Replacing the long-range repulsion in the cinnamyl radical by a short-range lower bound

The molecule is C₉H₉, with the SMILES [CH2]C=Cc1ccccc1. Its nine carbons, numbered in that order, have one π orbital each, and the nine bonds are 1–2–…–9 and 4–9. The Hamiltonian is H = −t Σ hᵢⱼ + U Σ nᵢ↑nᵢ↓ + Σ Vᵢⱼ(nᵢ − 1)(nⱼ − 1), where hᵢⱼ = Σσ (c†ᵢσ cⱼσ + h.c.) hops along a bond. Here t = 2.4 eV and U = 11.26 eV. The geometry is idealized as flat, with bonds of 1.4 Å, regular rings, radial bonds from the rings and 120° angles in the chains; 1–2–3–4 and 2–3–4–9 are trans. The last sum has each pair of atoms once. At r Å apart, Vᵢⱼ is Ohno's form U/√(1 + (Ur/14.4)²) rounded to 0.01 eV, which at the shortest distances gives 7.59 eV at 1.40 Å, 5.25 eV at 2.425 Å and 4.68 eV at 2.80 Å.

E₀ is the lowest energy of this finite Pariser–Parr–Pople model with nine π electrons. How much of the repulsion can a short-range model keep, while staying below it as an operator?

Bounds are rounded outwards (lower ones down, upper ones up), and the uniform repulsion W is rounded down. Errors come from the printed numbers.

Up to one-body terms the repulsion is ½Σᵢⱼ Vᵢⱼnᵢnⱼ, with Vᵢᵢ = U. Some of its rows are:
atom 1: 11.26, 7.59, 5.25, 3.67, 3.28, 2.51, 2.20, 2.31, 2.87
atom 2: 7.59, 11.26, 7.59, 5.25, 4.68, 3.28, 2.77, 2.87, 3.67
atom 3: 5.25, 7.59, 11.26, 7.59, 5.25, 3.67, 3.28, 3.67, 5.25
atom 4: 3.67, 5.25, 7.59, 11.26, 7.59, 5.25, 4.68, 5.25, 7.59
atom 5: 3.28, 4.68, 5.25, 7.59, 11.26, 7.59, 5.25, 4.68, 5.25
atom 6: 2.51, 3.28, 3.67, 5.25, 7.59, 11.26, 7.59, 5.25, 4.68
atom 7: 2.20, 2.77, 3.28, 4.68, 5.25, 7.59, 11.26, 7.59, 5.25
atom 8: 2.31, 2.87, 3.67, 5.25, 4.68, 5.25, 7.59, 11.26, 7.59

Put xᵢ = nᵢ − 1, so that Σxᵢ = 0; all eigenvalues below are on such neutral vectors. If V − W is positive semidefinite on them, dropping ½x·(V − W)x can only lower the energy. This is Onsager's argument, and it leaves the repulsion W and a one-body potential. The simpler model's ground state, tried in the full H, also gives an upper bound. A uniform on-site W can be as large as V's least eigenvalue, 1.789 eV, whose charge pattern is (0.02, −0.15, 0.26, −0.55, 0.41, −0.34, 0.31, −0.32, 0.36). With W = 1.78 eV, the dropped term's mean in H's numerical ground state is spread over V's eigenvectors as follows.

eigenvalue v | ⟨x²⟩ along it | ½(v − 1.78)⟨x²⟩
1.789 | 0.8303 | 0.004
2.443 | 0.6067 | 0.201
2.964 | 0.5406 | 0.320
3.239 | 0.5406 | 0.394
4.823 | 0.3370 | 0.513
8.738 | 0.2080 | 0.724
9.277 | 0.2089 | 0.783
16.900 | 0.0590 | 0.446

A small semidefinite program then chooses, for each of three ranges, a W that is positive semidefinite on neutral vectors and makes that mean nearly least, and V − W ⪰ 0 is checked exactly after rounding. The table has each entry where some W isn't 0.

atom or pair | V | W on-site | W up to one bond | W up to two bonds
1 | 11.26 | 5.81 | 7.16 | 9.68
2 | 11.26 | 0.89 | 4.27 | 7.13
3 | 11.26 | 3.83 | 3.82 | 7.57
4 | 11.26 | 0.08 | 3.83 | 4.89
5 | 11.26 | 2.79 | 4.97 | 5.39
6 | 11.26 | 1.39 | 4.87 | 7.19
7 | 11.26 | 2.35 | 5.01 | 7.61
8 | 11.26 | 1.35 | 5.25 | 6.43
9 | 11.26 | 2.93 | 4.02 | 5.78
1–2 | 7.59 | 0 | 2.40 | 5.09
2–3 | 7.59 | 0 | 0.80 | 3.97
3–4 | 7.59 | 0 | 1.31 | 2.58
4–5 | 7.59 | 0 | 1.43 | 1.51
4–9 | 7.59 | 0 | 1.21 | 1.90
5–6 | 7.59 | 0 | 1.88 | 2.94
6–7 | 7.59 | 0 | 1.76 | 3.78
7–8 | 7.59 | 0 | 1.99 | 3.48
8–9 | 7.59 | 0 | 1.75 | 2.50
1–3 | 5.25 | 0 | 0 | 2.89
2–4 | 5.25 | 0 | 0 | 0.37
3–5 | 5.25 | 0 | 0 | 0.51
3–9 | 5.25 | 0 | 0 | 0.98
4–6 | 5.25 | 0 | 0 | 0.20
4–8 | 5.25 | 0 | 0 | 0.14
5–7 | 5.25 | 0 | 0 | 1.02
5–9 | 5.25 | 0 | 0 | −0.07
6–8 | 5.25 | 0 | 0 | 0.98
7–9 | 5.25 | 0 | 0 | 0.81

Each interacting model's energy is certified by Barta's inequality in Lieb's cone of spin-reflection-positive states, in about 0.04 s. The best determinant found gives −18.599 eV, which is 1.093 eV above the last row's upper bound. Errors are measured from that bound, as shares of this correlation energy.

W | largest eigenvalue of V − W | dropped term's mean in H's state | Σ⟨nᵢ↑nᵢ↓⟩ in the simpler model | E₀ ≥ | E₀ ≤ | lower bound's error
none (Hartree) | 16.90 | 6.349 | 2.18 | −27.324 | −18.209 | 698%
uniform on-site | 15.12 | 3.385 | 1.94 | −23.656 | −18.946 | 363%
on-site | 14.31 | 2.728 | 1.85 | −22.861 | −19.122 | 290%
up to one bond | 9.16 | 1.183 | 1.77 | −20.963 | −19.591 | 116%
up to two bonds | 2.50 | 0.309 | 1.69 | −20.012 | −19.681 | 29%
all of V | 0.00 | 0.000 | 1.67 | −19.693 | −19.692 | –

Cutting V off in the fluctuations x, while keeping the one-body potential, isn't safe. Taking U alone or U and the bonds' Vᵢⱼ as W leaves least eigenvalues of −9.47 and −11.02 eV in V − W, and gives energies of about −11.150 and −24.559 eV, the first of which is above E₀.